Two-electron density-matrix bounds for 1-azabutadiene (H₂CCHCHNH) with C1–H1 at 2.2 Å, (8e, 8o)

The model geometry is planar Cs, with these bond lengths in Å: C1–C2 1.33; C2–C3 1.46; C3–N 1.26; C1–H1 1.08; C1–H2 1.08; C2–H3 1.08; C3–H4 1.09; N–H5 1.02. Angles: C3–C2–C1 123°, N–C3–C2 128°, H3–C2–C1 121°, H1–C1–C2 122°, H2–C1–C2 121°, H4–C3–C2 116°, H5–N–C3 114°. Dihedrals: N–C3–C2–C1 180°, C3–C2–C1–H1 180°, H5–N–C3–C2 0°. From there C1–H1 is set to 2.2 Å, the pieces moving rigidly. H is the Coulomb Hamiltonian of 8 electrons in the 8 natural orbitals of a ¹A′ CASSCF/6-31G solution, with 11 inner orbitals (11 a′) kept full. This finite model is defined by its integrals in double precision, and its lower bounds say nothing about the continuum.

Orbitals (Cs labels; main atomic weights):
1 (a′): σ(C1–C2); C2 2p 38%, C1 2p 32%
2 (a″): π(C–C, C–N); C2 2p 32%, C3 2p 30%, N 2p 19%
3 (a″): π(C1–C2, C3–N); N 2p 36%, C1 2p 30%, C2 2p 18%
4 (a′): σ(C1–H1); H1 1s 50%, C1 2p 38%
5 (a′): σ*(C1–H1); H1 1s 49%, C1 2p 37%
6 (a″): π*(C1–C2, C3–N); C1 2p 33%, N 2p 30%, C3 2p 22%
7 (a″): π*(C–C, C–N); C2 2p 33%, C3 2p 31%, C1 2p 19%
8 (a′): σ*(C1–C2); C1 2p 29%, C2 2p 26%, C2 2s 23%

The determinant Φ with occupations |22220000⟩ lies at −170.6375 hartree. E is H's lowest singlet eigenvalue, in millihartree (mEh) from there, and −E will be called the correlation energy. How closely does each positivity condition bound E, and what does it forbid?

Energy bounds are rounded outwards (lower ones down, upper ones up). The gaps and percentages that follow come from the printed numbers, and are rounded down where marked ≥.

⟨H⟩ is linear in the one- and two-electron density matrices (the moments), so its minimum under conditions that every state obeys is a lower bound, here certified in interval arithmetic. The minimizing moments are called the optimum. With annihilators a, occupations n = a†a and their total N, ⟨B†B⟩ ≥ 0 for any linear combination B of monomials aa (D), a†a† (Q) or a†a (G). For aaa (T1) or a†aa (T2), the three-electron terms cancel in ⟨B†B + BB†⟩ ≥ 0. The moments are spin-invariant, and obey the sum rules ⟨X(N − 8)⟩ = ⟨XS_z⟩ = 0 for X = 1 or a†a. So the 8 electrons form 10 singlet and 18 triplet pairs, as do the 8 holes. The 580 distinct moments fill blocks of these sizes.
operators | A′ | A″
D, Q, spin 0 | 20 | 16
D, Q, spin 1 | 12 | 16
G, spin 0 | 32 | 32
G, spin 1 | 32 | 32
T1, spin 1/2 | 84 | 84
T1, spin 3/2 | 28 | 28
T2, spin 1/2 | 256 | 256
T2, spin 3/2 | 112 | 112

H couples Φ by V = 180 mEh to a function with occupations |22202000⟩ that lies Δ = 339 above it, so those two alone reach about Δ/2 − √(V² + Δ²/4) = −78. Full CI (900 ¹A′ functions) gives a state Ψ with the leading weights |22220000⟩ 0.757, |22202000⟩ 0.136, |21120110⟩ 0.028, |22020200⟩ 0.024, |22111100⟩ 0.0063, |20220200⟩ 0.0060 and occupations 1.982, 1.929, 1.880, 1.686, 0.315, 0.125, 0.066, 0.017. Ψ proves E ≤ −177.228 and is numerically exact, so a lower bound's gap to that is its own slack. Among cheaper upper bounds, CISD (81 functions) gives −154, CISDT (289 functions) gives −155 and CISDTQ (611 functions) gives −176.16.

In the ladder, Pauli caps each spin orbital at one electron. An eigenvalue is the least value of a condition's mean square over B with coefficients of norm 1, and the last column has those below −10⁻⁵ of the next two conditions, at each optimum.
conditions | E ≥ | gap | gap over −E | seconds | eigenvalues
D | −4204 | 4026.772 | 2272% | 0.2 | Q −3.0, G −12
D+Pauli | −2737 | 2559.772 | 1444% | 0.2 | Q −1.0, G −5.9
DQ | −1169 | 991.772 | 560% | 0.2 | G −2.7, T1 −0.50
DG | −192.70 | 15.472 | 8.7% | 0.3 | Q −0.067, T1 −0.066
DQG | −188.60 | 11.372 | 6.4% | 0.4 | T1 −0.015, T2 −0.023
DQG+T1 | −180.83 | 3.602 | 2.0% | 0.8 | T2 −0.0038
DQG+T2 | −177.763 | 0.535 | 0.30% | 5.2 | T1 −0.00003
DQG+T1+T2 | −177.757 | 0.529 | 0.30% | 5.6 | –

D alone lets orbital 1 [σ(C1–C2)] hold 3.78 electrons, and Pauli closes 36% of the D gap.

The D+Pauli optimum violates Q, for example on orbital 1 [σ(C1–C2)]. For B = a†₁↑a†₁↓, B†B = (1−n₁↑)(1−n₁↓) = 1 − n₁↑ − n₁↓ + n₁↑n₁↓ has the mean 0.004 in Ψ, but −0.932 in that optimum. In all, Q closes 61% of the D+Pauli gap. Imposing this inequality alone gives E ≥ −2436, or 19% of the gain from Q.

The DQ optimum violates G, for example on orbitals 1 [σ(C1–C2)], 4 [σ(C1–H1)] and 8 [σ*(C1–C2)]. Take B₁ = a†₈↑a₄↓ and B₂ = a†₁↑a₄↓.
rounded mean of | Ψ | DQ
B₁†B₁ = n₄↓(1−n₈↑) = n₄↓ − n₄↓n₈↑ | 0.836 | 0.189
B₂†B₂ = (1−n₁↑)n₄↓ = n₄↓ − n₁↑n₄↓ | 0.007 | 0.002
B₁†B₂ = −n₄↓a†₁↑a₈↑ | −0.001 | 0.380
In the last column the cross term's size exceeds the Cauchy–Schwarz limit √(0.189×0.002) = 0.019. For B = B₁ − B₂, ⟨B†B⟩ = 0.189 + 0.002 − 2×0.380 = −0.569, against 0.845 in Ψ. In all, G closes 99% of the DQ gap. Imposing this 2×2 block alone gives E ≥ −1155, or 1.4% of the gain from G. All of G on these 3 orbitals gives E ≥ −1116, or 5.4% of that gain.

The DG optimum violates Q, for example on orbitals 1 [σ(C1–C2)], 4 [σ(C1–H1)] and 5 [σ*(C1–H1)]. Take B₁ = a†₅↑a†₅↓, B₂ = a†₄↑a†₄↓ and B₃ = a†₁↑a†₁↓.
rounded mean of | Ψ | DG
B₁†B₁ = (1−n₅↑)(1−n₅↓) = 1 − n₅↑ − n₅↓ + n₅↑n₅↓ | 0.836 | 0.830
B₂†B₂ = (1−n₄↑)(1−n₄↓) = 1 − n₄↑ − n₄↓ + n₄↑n₄↓ | 0.151 | 0.150
B₃†B₃ = (1−n₁↑)(1−n₁↓) = 1 − n₁↑ − n₁↓ + n₁↑n₁↓ | 0.004 | 0.006
B₁†B₂ = a₅↓a₅↑a†₄↑a†₄↓ = a†₄↑a†₄↓a₅↓a₅↑ | −0.354 | −0.361
B₁†B₃ = a₅↓a₅↑a†₁↑a†₁↓ = a†₁↑a†₁↓a₅↓a₅↑ | −0.007 | −0.070
B₂†B₃ = a₄↓a₄↑a†₁↑a†₁↓ = a†₁↑a†₁↓a₄↓a₄↑ | 0.003 | −0.005
For B = B₁ + 2B₂ + 2B₃, the last column gives ⟨B†B⟩ = 0.830 + 4×0.150 + 4×0.006 − 4×0.361 − 4×0.070 − 8×0.005 = −0.310, against 0.036 in Ψ. In all, Q closes 26% of the DG gap. Imposing this 3×3 block alone gives E ≥ −191.84, or 21% of the gain from Q. All of Q on these 3 orbitals gives E ≥ −190.79, or 47% of that gain.

The DQG optimum violates T1, for example on orbitals 3 [π(C1–C2, C3–N)], 4 [σ(C1–H1)], 5 [σ*(C1–H1)] and 6 [π*(C1–C2, C3–N)]. Take B₁ = a₅↓a₅↑a₃↑ and B₂ = a₆↓a₅↑a₄↑ (braces are anticommutators).
rounded mean of | Ψ | DQG
{B₁†, B₁} = n₃↑n₅↑n₅↓ + (1−n₃↑)(1−n₅↑)(1−n₅↓) = 1 − n₃↑ − n₅↑ − n₅↓ + n₃↑n₅↑ + n₃↑n₅↓ + n₅↑n₅↓ | 0.188 | 0.193
{B₂†, B₂} = n₄↑n₅↑n₆↓ + (1−n₄↑)(1−n₅↑)(1−n₆↓) | 0.007 | 0.003
{B₁†, B₂} = [n₅↑ + (1−n₅↑)]a†₃↑a†₅↓a₆↓a₄↑ = a†₃↑a†₅↓a₆↓a₄↑ | 0.025 | 0.039
In the last column the cross term's size exceeds the Cauchy–Schwarz limit √(0.193×0.003) = 0.024. For B = B₁ − 4B₂, ⟨B†B + BB†⟩ = 0.193 + 16×0.003 − 8×0.039 = −0.071, against 0.100 in Ψ. In all, T1 closes 68% of the DQG gap. Imposing this 2×2 block alone gives E ≥ −188.52, or 1.0% of the gain from T1. All of T1 on these 4 orbitals gives E ≥ −188.35, or 3.2% of that gain.

The DQG optimum violates T2, for example on orbitals 3 [π(C1–C2, C3–N)], 4 [σ(C1–H1)], 5 [σ*(C1–H1)] and 6 [π*(C1–C2, C3–N)]. Take B₁ = a†₄↓a₅↓a₃↑ and B₂ = a†₄↓a₆↓a₄↑.
rounded mean of | Ψ | DQG
{B₁†, B₁} = n₃↑(1−n₄↓)n₅↓ + (1−n₃↑)n₄↓(1−n₅↓) = n₄↓ − n₃↑n₄↓ + n₃↑n₅↓ − n₄↓n₅↓ | 0.189 | 0.194
{B₂†, B₂} = n₄↑(1−n₄↓)n₆↓ + (1−n₄↑)n₄↓(1−n₆↓) | 0.007 | 0.001
{B₁†, B₂} = [(1−n₄↓) + n₄↓]a†₃↑a†₅↓a₆↓a₄↑ = a†₃↑a†₅↓a₆↓a₄↑ | 0.025 | 0.039
In the last column the cross term's size exceeds the Cauchy–Schwarz limit √(0.194×0.001) = 0.014. For B = B₁ − 4B₂, ⟨B†B + BB†⟩ = 0.194 + 16×0.001 − 8×0.039 = −0.102, against 0.101 in Ψ. In all, T2 closes 95% of the DQG gap. Imposing this 2×2 block alone gives E ≥ −188.44, or 1.5% of the gain from T2. All of T2 on these 4 orbitals gives E ≥ −188.03, or 5.3% of that gain.

The DQG+T1 optimum violates T2, for example on orbitals 1 [σ(C1–C2)], 2 [π(C–C, C–N)], 3 [π(C1–C2, C3–N)] and 8 [σ*(C1–C2)]. Take B₁ = a†₈↓a₈↑a₃↑, B₂ = a†₈↓a₈↑a₂↑, B₃ = a†₁↓a₂↑a₁↑ and B₄ = a†₁↓a₃↑a₁↑, with {B₁†, B₃} = {B₂†, B₄} = 0.
rounded mean of | Ψ | DQG+T1
{B₁†, B₁} = n₃↑n₈↑(1−n₈↓) + (1−n₃↑)(1−n₈↑)n₈↓ = n₈↓ + n₃↑n₈↑ − n₃↑n₈↓ − n₈↑n₈↓ | 0.00577 | 0.00607
{B₂†, B₂} = n₂↑n₈↑(1−n₈↓) + (1−n₂↑)(1−n₈↑)n₈↓ | 0.00569 | 0.00594
{B₃†, B₃} = n₁↑(1−n₁↓)n₂↑ + (1−n₁↑)n₁↓(1−n₂↑) | 0.00389 | 0.00377
{B₄†, B₄} = n₁↑(1−n₁↓)n₃↑ + (1−n₁↑)n₁↓(1−n₃↑) | 0.00363 | 0.00348
{B₁†, B₂} = [n₈↑(1−n₈↓) − (1−n₈↑)n₈↓]a†₃↑a₂↑ = (n₈↑ − n₈↓)a†₃↑a₂↑ | −0.00070 | −0.00061
{B₁†, B₄} = −[n₃↑ + (1−n₃↑)]a†₁↓a†₈↑a₈↓a₁↑ = −a†₁↓a†₈↑a₈↓a₁↑ | 0.00328 | 0.00338
{B₂†, B₃} = −[n₂↑ + (1−n₂↑)]a†₁↓a†₈↑a₈↓a₁↑ = −a†₁↓a†₈↑a₈↓a₁↑ | 0.00328 | 0.00338
{B₃†, B₄} = [n₁↑(1−n₁↓) − (1−n₁↑)n₁↓]a†₂↑a₃↑ = (n₁↑ − n₁↓)a†₂↑a₃↑ | 0.00141 | 0.00200
For B = B₁ − B₂ + 2B₃ − 2B₄, the last column gives ⟨B†B + BB†⟩ = 0.00607 + 0.00594 + 4×0.00377 + 4×0.00348 + 2×0.00061 − 4×0.00338 − 4×0.00338 − 8×0.00200 = −0.00081, against 0.00542 in Ψ. In all, T2 closes 85% of the DQG+T1 gap. Imposing this 4×4 block alone gains next to nothing. All of T2 on these 4 orbitals gives E ≥ −180.81, or 0.7% of the gain from T2.

The optima's moments, here and above, are uncertified. In this selection, n with no arrow counts both spins, and S is an orbital's spin.
rounded mean of | Ψ | DQG+T1+T2 | DQG+T1 | DQG | DQ
n₁ | 1.982 | 1.982 | 1.980 | 1.979 | 1.381
n₂ | 1.929 | 1.928 | 1.927 | 1.923 | 1.186
n₃ | 1.880 | 1.879 | 1.872 | 1.857 | 1.183
n₄ | 1.686 | 1.686 | 1.685 | 1.683 | 1.001
n₅ | 0.315 | 0.315 | 0.317 | 0.326 | 0.997
n₆ | 0.125 | 0.126 | 0.133 | 0.141 | 0.836
n₇ | 0.066 | 0.066 | 0.067 | 0.072 | 0.794
n₈ | 0.017 | 0.018 | 0.018 | 0.020 | 0.621
a†₅↑a†₅↓a₄↓a₄↑ | −0.354 | −0.353 | −0.354 | −0.359 | −0.023
a†₆↑a†₆↓a₃↓a₃↑ | −0.165 | −0.166 | −0.173 | −0.189 | −0.151
a†₆↑a†₆↓a₂↓a₂↑ | −0.083 | −0.083 | −0.079 | −0.083 | −0.047
S₂·S₃ | −0.025 | −0.024 | −0.023 | −0.018 | 0.083
S₃·S₇ | −0.007 | −0.007 | −0.010 | −0.011 | −0.056

So −177.757 ≤ E ≤ −177.228. CISD provably holds at least 154/188.60 ≥ 81.6% of the correlation energy by DQG, and 154/177.757 ≥ 86.6% by DQG+T1+T2.